Order of two Bloch levels at Γ in a face-centred cubic lattice with space group F4₁32

A particle in the infinite continuum has H = −∇² + V, with

V = −1.5 C₁ + 0.4 C₂ + 0.4 C₃
C₁ = cos x cos y cos z + sin x sin y sin z
C₂ = cos 3x cos 3y cos z + sin 3x sin 3y sin z + cyclic
C₃ = cos 4x cos 2y − cos 4x cos 2z + cyclic

Lengths are in units of a/2π and energies of (2πħ/a)²/2m, for a cube of side a. Reciprocal vectors G = (h, j, l) have integer entries that are all even or all odd, and |G|² = h² + j² + l².

At Bloch vector k = (0, 0, 0), sector A is even under (x, y, z) → (−z, −x, y), and odd under (−x + π/2, z + π/2, y + π/2). Sector B is even under (−y + π/2, −x + π/2, −z + π/2) and (z, −x, −y). Bound their lowest levels, E_A and E_B, and Δ = E_B − E_A. “+ cyclic” adds the two images, under x → y → z → x, of all the terms before it in its sum.

Bounds are rounded outwards (lower ones down, upper ones up), and each term in a sum's upper bound is rounded up. Percentages, and bounds on Δ for this V, come from the printed numbers.

Term by term V ≥ −(1.5×2 + 0.4×6 + 0.4×6) = −7.8, and subdividing the cell proves V ≥ v = −1.78.

Sector A has symmetrized waves of kinetic energy 3, 4, 11, …, of which eight are needed.

function | kinetic energy t | mean square
f₁ = cos x cos y cos z − sin x sin y sin z | 3 | 1/4
f₂ = cos 2x + cos 2y + cos 2z | 4 | 3/2
f₃ = cos 2x cos 2y cos 2z | 12 | 1/8
f₄ = cos 4x cos 2y + cos 4x cos 2z + cyclic | 20 | 3/2
f₅ = sin 4x sin 2y sin 2z + cyclic | 24 | 3/8
f₆ = cos 5x cos 3y cos z + sin 5x sin y sin 3z + cyclic | 35 | 3/4
f₇ = sin 5x sin 3y sin z + cos 5x cos y cos 3z + cyclic | 35 | 3/4
f₈ = cos 4x cos 4y cos 2z + cyclic | 36 | 3/8

C₁f₁ = (1/4) f₂ + (1/4) f₃
C₂f₁ = (3/4) f₃ + (1/4) f₄ + (1/2) f₅ + (1/4) f₈
C₃f₁ = (1/4) f₆ − (1/4) f₇
Vf₁ = −0.375 f₂ − 0.075 f₃ + 0.1 f₄ + 0.2 f₅ + 0.1 f₆ − 0.1 f₇ + 0.1 f₈

So f₁ has energy θ = 3, and squared couplings (after normalization) w₂ = 0.375²×6 = 0.84375, w₃ = 0.075²/2 = 0.0028125, w₄ = 0.1²×6 = 0.06, w₅ = 0.2²×(3/2) = 0.06, w₆ = 0.1²×3 = 0.03, w₇ = 0.1²×3 = 0.03 and w₈ = 0.1²×(3/2) = 0.015. W = V − v is nonnegative with mean 1.78 in f₁, so Cauchy–Schwarz gives W ≥ |Wf₁⟩⟨Wf₁|/⟨f₁, Wf₁⟩ (Aronszajn). This rank-one term lifts the lowest level of −∇² + v from 1.22 to at least E, for any E between that and the next level, 2.22, at which Σ w/(t + v − E) ≤ 1.78²/(E − 1.22) − 1.78. At E = 1.91 the left side is 0.84375/0.31 + 0.0028125/8.31 + 0.06/16.31 + 0.06/20.31 + 0.06/31.31 + 0.015/32.31 ≤ 2.722 + 0.001 + 0.004 + 0.003 + 0.002 + 0.001 = 2.733 and the right is at least 2.811, so E_A ≥ 1.91. V averages 0 in f₂, so f₁ + u f₂ has energy (3 − 4.5 u + 24 u²)/(1 + 6 u²), and u = 0.24 gives E_A ≤ 2.46.

Sector B starts at t = 0, 3, 8, …, of which four are needed.

function | t | mean square
g₁ = 1 | 0 | 1
g₂ = cos x cos y cos z + sin x sin y sin z | 3 | 1/4
g₃ = cos 3x cos 3y cos z + sin 3x sin 3y sin z + cyclic | 19 | 3/4
g₄ = cos 4x cos 2y − cos 4x cos 2z + cyclic | 20 | 3/2

C₁g₁ = g₂
C₂g₁ = g₃
C₃g₁ = g₄
Vg₁ = −1.5 g₂ + 0.4 g₃ + 0.4 g₄

Here θ = 0, and w₂ = 1.5²/4 = 0.5625, w₃ = 0.4²×(3/4) = 0.12 and w₄ = 0.4²×(3/2) = 0.24. Now W has mean 1.78, and E = −0.32 lies between −1.78 and 1.22. The sum is 0.5625/1.54 + 0.12/17.54 + 0.24/18.54 ≤ 0.366 + 0.007 + 0.013 = 0.386, against 1.78²/1.46 − 1.78 ≥ 0.39, so E_B ≥ −0.32. V averages 0 in g₂, so g₁ + u g₂ has energy (−0.75 u + 0.75 u²)/(1 + 0.25 u²), and u = 0.47 gives E_B ≤ −0.17.

So far −2.78 ≤ Δ ≤ −2.08, which already puts B lower. Now let P project on a sector's n functions of least kinetic energy, listed above or not. Ritz's upper bound ignores the rest. Schur's lower bound keeps the couplings to them, but lowers V to −1.78 among them. Aronszajn's lowers W = V + 1.78 ≥ 0 to WP(PWP)⁻¹PW, and also bounds the second level, which Temple's inequality needs.

sector | n | Ritz (upper) | Schur | Aronszajn | Temple | (upper − best lower)/splitting | time
A | 1 | 3.00 | 1.60 | 1.91 | 1.63 | 41% | 5 ms
A | 3 | 2.4524 | 2.4437 | 2.4438 | 2.3643 | 0.33% | 5 ms
A | 7 | 2.4475 | 2.4442 | 2.4442 | 2.4025 | 0.12% | 5 ms
A | 16 | 2.4443989 | 2.4443964 | 2.4443964 | 2.4443332 | 9.5×10⁻⁵% | 6 ms
B | 1 | 0.00 | −0.38 | −0.32 | −0.51 | 12% | 4 ms
B | 3 | −0.178 | −0.198 | −0.198 | −0.283 | 0.76% | 4 ms
B | 7 | −0.184 | −0.197 | −0.197 | −0.255 | 0.49% | 5 ms
B | 16 | −0.1957463 | −0.1957520 | −0.1957520 | −0.1958387 | 0.00022% | 6 ms

Hence −2.6401509 ≤ Δ ≤ −2.6401427, and B is lower. Among all the levels at this k (uncertified), E_A is band 2 and E_B is band 1.

First-order perturbation theory gives Δ = −3. Second order gives 3 − 0.84375/1 − 0.0028125/9 − 0.06/17 − 0.06/21 − 0.06/32 − 0.015/33 ≈ 2.1472 for A, which is provably too low, by about 11% of |Δ|. For B it gives 0 − 0.5625/3 − 0.12/19 − 0.24/20 ≈ −0.2058, which is provably too low, by about 0.38% of |Δ|.

By Hellmann–Feynman, ⟨C⟩ is a level's slope in that term's amplitude. Every term has mean 0 in f₁ and g₁. The means in the converged states are uncertified, and the last column is proved.

term | mean in state A | in state B | Δ without the term
C₁ | 0.54 | 0.23 | [−3.01, −3.00]
C₂ | −0.02 | −0.03 | [−2.63, −2.62]
C₃ | −0.01 | −0.06 | [−2.64, −2.63]